One electron on the bare nuclei of C₂H₆S (SMILES CCS)

The 9 nuclei of C₂H₆S are fixed by this idealized Z-matrix, in bohr and degrees:
C1
C2 C1 2.85
S3 C2 3.45 C1 111
H4 C1 2.05 C2 110 S3 180
H5 C1 2.05 C2 112 S3 −60
H6 C1 2.05 C2 112 S3 60
H7 C2 2.05 C1 110 H4 −60
H8 C2 2.05 C1 110 H4 60
H9 S3 2.55 C2 97 C1 −60
One nonrelativistic electron in ℝ³ has H = −½Δ − Σ Zᵢ/rᵢ in atomic units. We enclose the deepest levels of this ion, C₂H₆S³³⁺.

Bounds are rounded outwards (lower ones down, upper ones up). Percentages come from the printed numbers.

Near a nucleus Z, the other 8 attract by Φ + U₁ + U₂ + …, where the multipole Uₗ has the angular mean square (Mₗrˡ)²/(2l+1), so M₁ is the field. Its 1s level should be near e = −Z²/2 − Φ. Distances are shown rounded, but all sums use them unrounded.
S3: Φ = 6/5.20 + 6/3.45 + 1/7.03 + 2×1/5.61 + 2×1/4.54 + 1/2.55 ≈ 4.224, so e ≈ −132.224. The fields, 0.50 from C2, 0.22 from C1, 0.15 from H9, 0.049 from H7 and 4 more, combine to M₁ = 0.865; M₂ = 0.173 and M₃ = 0.056.

Cutting space into disjoint balls and their exterior, with Neumann conditions, lowers every level. For a nucleus alone in a ball of radius d, the slopes of hydrogen's regular s and p solutions at Zd give floors, in units of Z²: S (d = 1) has its first two levels above −0.501×256 and −0.126×256; C (d = 0.8) has no level under −0.509×36; H (d = 0.6) has no level under −2.557. In S3's ball the others attract by at most Σ Z/(distance − 1) ≈ 6/4.20 + 6/2.45 + 1/6.03 + 2×1/4.61 + 2×1/3.54 + 1/1.55, which rounds up to 5.7. The exterior's potential is harmonic, so it is lowest on some ball's surface. For each ball, here are that attraction, the floors under its first two levels, and the floor under the potential on its surface.
ball | others | first | second | surface
C1 | 9.8 | −28.2 | – | −17.3
C2 | 11.8 | −30.2 | – | −19.3
S3 | 5.7 | −134.0 | −38.0 | −21.7
H9 (the worst H) | 12.0 | −14.6 | – | −13.7
So at most one level lies under ρ = −38, set by S3's second level, and the ground energy is at least −134, against −578 for the united atom. The balls tried give no ρ a full hartree above the 1s levels of C, so those aren't enclosed.

With that count, Temple's lower bound lies about σ²/(−38 − e) under the energy of a trial function with variance σ². A plain 1s has σ² ≈ M₁²/Z² + 9M₂²/2Z⁴ + 45M₃²/Z⁶. The factor 1 + Σ Uₗ(1/(lZ²) + r/((l+1)Z)), over l ≤ L, cancels those multipoles and gains about 9M₁²/4Z⁴ + 15M₂²/2Z⁶ + 525M₃²/8Z⁸.
S3: σ² ≈ 0.865²/256 + 0.173²/14564 + 0.056²/372827 ≈ 0.0029, and with every remainder bounded it is at most 0.0030, costing 0.0030/94.2 = 3.2×10⁻⁵. Polarizing gains 2.6×10⁻⁵ + 1.3×10⁻⁸ + 4.8×10⁻¹¹, and leaves σ² ≤ 2.2×10⁻⁶, 1.4×10⁻⁸, 4.8×10⁻⁹ for L = 1, 2, 3.

Temple's and Ritz's bounds take 0.1 s of interval arithmetic. The table has the level's enclosure without polarization, its widths before rounding as L grows, and the best enclosure.
level | near | L=0 | widths at L=1, 2, 3 | best | width/Φ
1 | S3 | [−132.224396, −132.224363] | 2×10⁻⁸, 1×10⁻¹⁰, 6×10⁻¹¹ | [−132.224389591, −132.224389590] | 2×10⁻⁸%

To more digits S3's e is in [−132.2243640, −132.2243639], so level 1 lies between 2.55×10⁻⁵ and 2.57×10⁻⁵ below it. The balls' −134 was 1.3% too low.